A sum of squares for a compass model on an infinite two-leg ladder

Each site has a spin ½ with Pauli matrices X, Y, Z, and a string is a product of these. H is the sum of h over all shifts of the site numbers by multiples of 2. Enclose the ground-state energy per cell, e₀, for
  (a) h = −3Z₁Z₂ − 2X₁X₃ − 2X₂X₄
  (b) h = Z₁Z₂ + X₁X₃ + X₂X₄

Bounds are rounded outwards (lower ones down, upper ones up). Unless stated otherwise, percentages come from the rounded numbers as printed.

(a) Giving each term its own lowest eigenvalue, e₀ ≥ −7. The aim is to write the energy as a constant plus squares A†A, whose means cannot be negative. H is unchanged by shifts. Average the ground state over them, and write ≃ between operators that then have equal means. In A†A, two strings with real coefficients leave a cross term only if they commute, and a relative factor i reverses that. Take
  A₁ = 4 − 9X₂X₄ − 8iX₂Z₃Y₄ + 2iZ₃Y₄X₆ + 4X₂X₆
    A₁†A₁ = 181 − 72X₂X₄ − 144Z₃Z₄ + 36X₂Z₃Z₄X₆ − 72X₄X₆ ≃ 181 − 144X₂X₄ − 144Z₁Z₂ + 36X₂Z₃Z₄X₆
  A₂ = 9 − 6X₃X₅ − 3X₄X₆ − 5Z₅Z₆ − 3iX₂Z₃Y₄
    A₂†A₂ = 160 − 108X₃X₅ − 54X₄X₆ − 90Z₅Z₆ + 36X₃X₄X₅X₆ + 36X₂Y₃Y₄X₅ − 18X₂Z₃Z₄X₆ ≃ 160 − 108X₁X₃ − 54X₂X₄ − 90Z₁Z₂ + 36X₁X₂X₃X₄ + 36X₂Y₃Y₄X₅ − 18X₂Z₃Z₄X₆
  A₃ = 6Z₃ − 6Z₄ + 3iX₂Y₄ − 4iY₃X₅
    A₃†A₃ = 97 − 72Z₃Z₄ − 48X₃X₅ − 36X₂X₄ − 24X₂Y₃Y₄X₅ ≃ 97 − 72Z₁Z₂ − 48X₁X₃ − 36X₂X₄ − 24X₂Y₃Y₄X₅
Let W = A₁†A₁ + 2A₂†A₂ + 3A₃†A₃, and compare it with the energy term by term:
operator | coefficient in W | in 180h
Z₁Z₂ | −144 + 2·(−90) + 3·(−72) = −540 | −540
X₁X₃ | 2·(−108) + 3·(−48) = −360 | −360
X₂X₄ | −144 + 2·(−54) + 3·(−36) = −360 | −360
X₂Z₃Z₄X₆ | 36 + 2·(−18) = 0 | 0
X₁X₂X₃X₄ | 2·36 = 72 | 0
X₂Y₃Y₄X₅ | 2·36 + 3·(−24) = 0 | 0
1 | 181 + 2·160 + 3·97 = 792 | 0
So 180h ≃ W − 792 − 72X₁X₂X₃X₄. As ⟨W⟩ ≥ 0 and no string's mean exceeds 1 in size, e₀ ≥ (−792 − 72)/180 = −24/5 = −4.8.

For an upper bound, take the state (unnormalized, with Z = 1 on ↑), repeated every two sites:
  3|↑↑⟩ + 2|↑↓⟩ + 2|↓↑⟩ + 3|↓↓⟩ on sites 1 and 2, with ⟨X₁⟩ = ⟨X₂⟩ = 12/13, ⟨Z₁Z₂⟩ = 5/13
A term's mean is the product of its parts' means in the blocks. This gives ⟨h⟩ = −3·(5/13) − 2·(12/13)·(12/13) − 2·(12/13)·(12/13) = −771/169 ≤ −4.5621.

Hence −4.8 ≤ e₀ ≤ −4.5621, a gap of 5.2% of the trial energy's depth below the spectrum's mean (at 0). A ring of 12 sites gives −4.607 (uncertified). Of the unrounded lower bound's slack in that ring, in shares rounded to add up, the squares in turn hold 26%, 49%, 25%, and the leftover terms 0%.

(b) Term by term, e₀ ≥ −3. Average as before. Take
  A₁ = 10 + 3Z₁Z₂ + 3X₁X₃ + 6X₂X₄ + 2Z₃Z₄
    A₁² = 158 + 60Z₁Z₂ + 60X₁X₃ + 120X₂X₄ + 40Z₃Z₄ + 12Z₁Z₂Z₃Z₄ + 36X₁X₂X₃X₄ ≃ 158 + 100Z₁Z₂ + 60X₁X₃ + 120X₂X₄ + 12Z₁Z₂Z₃Z₄ + 36X₁X₂X₃X₄
  A₂ = 2 − Z₁Z₂ + 6Z₃Z₄ + 5iY₃Z₄X₅
    A₂†A₂ = 66 − 4Z₁Z₂ + 24Z₃Z₄ − 12Z₁Z₂Z₃Z₄ + 60X₃X₅ ≃ 66 + 20Z₁Z₂ − 12Z₁Z₂Z₃Z₄ + 60X₁X₃
Let W = A₁² + A₂†A₂:
operator | in W | in 120h
Z₁Z₂ | 100 + 20 = 120 | 120
X₁X₃ | 60 + 60 = 120 | 120
X₂X₄ | 120 | 120
Z₁Z₂Z₃Z₄ | 12 − 12 = 0 | 0
X₁X₂X₃X₄ | 36 | 0
1 | 158 + 66 = 224 | 0
So 120h ≃ W − 224 − 36X₁X₂X₃X₄. Thus e₀ ≥ (−224 − 36)/120 = −13/6 ≥ −2.1667.

For an upper bound, start from the uniform mixture with X₁X₃ = X₂X₄ = X₃X₅ = X₄X₆ = −1, repeated every four sites. With c = cos θ and s = sin θ, U = exp(iθG/2) has U†PU = cP + i·sPG if P anticommutes with G. Apply U, with all its repeats, in turn for
  G = Y₁Z₂X₃, c₁ = 40/41, s₁ = 9/41
  G = Y₃Z₄X₅, c₂ = 40/41, s₂ = 9/41
Only products of the fixed strings have nonzero means in the starting state, so ⟨Z₁Z₂⟩ = −s₁c₂ = −360/1681, ⟨X₁X₃⟩ = ⟨X₂X₄⟩ = ⟨X₃X₅⟩ = ⟨X₄X₆⟩ = −c₁c₂ = −1600/1681, ⟨Z₃Z₄⟩ = −c₁s₂ = −360/1681. The terms of h and of its shift by 2 give e₀ ≤ [−360/1681 − 1600/1681 − 1600/1681 − 360/1681 − 1600/1681 − 1600/1681]/2 = −3560/1681 ≤ −2.1177.

Hence −2.1667 ≤ e₀ ≤ −2.1177, a gap of 2.3% of the trial energy's depth below the spectrum's mean (at 0). A ring of 12 sites gives −2.128. The squares hold 26%, 74%, and the leftover terms 0%.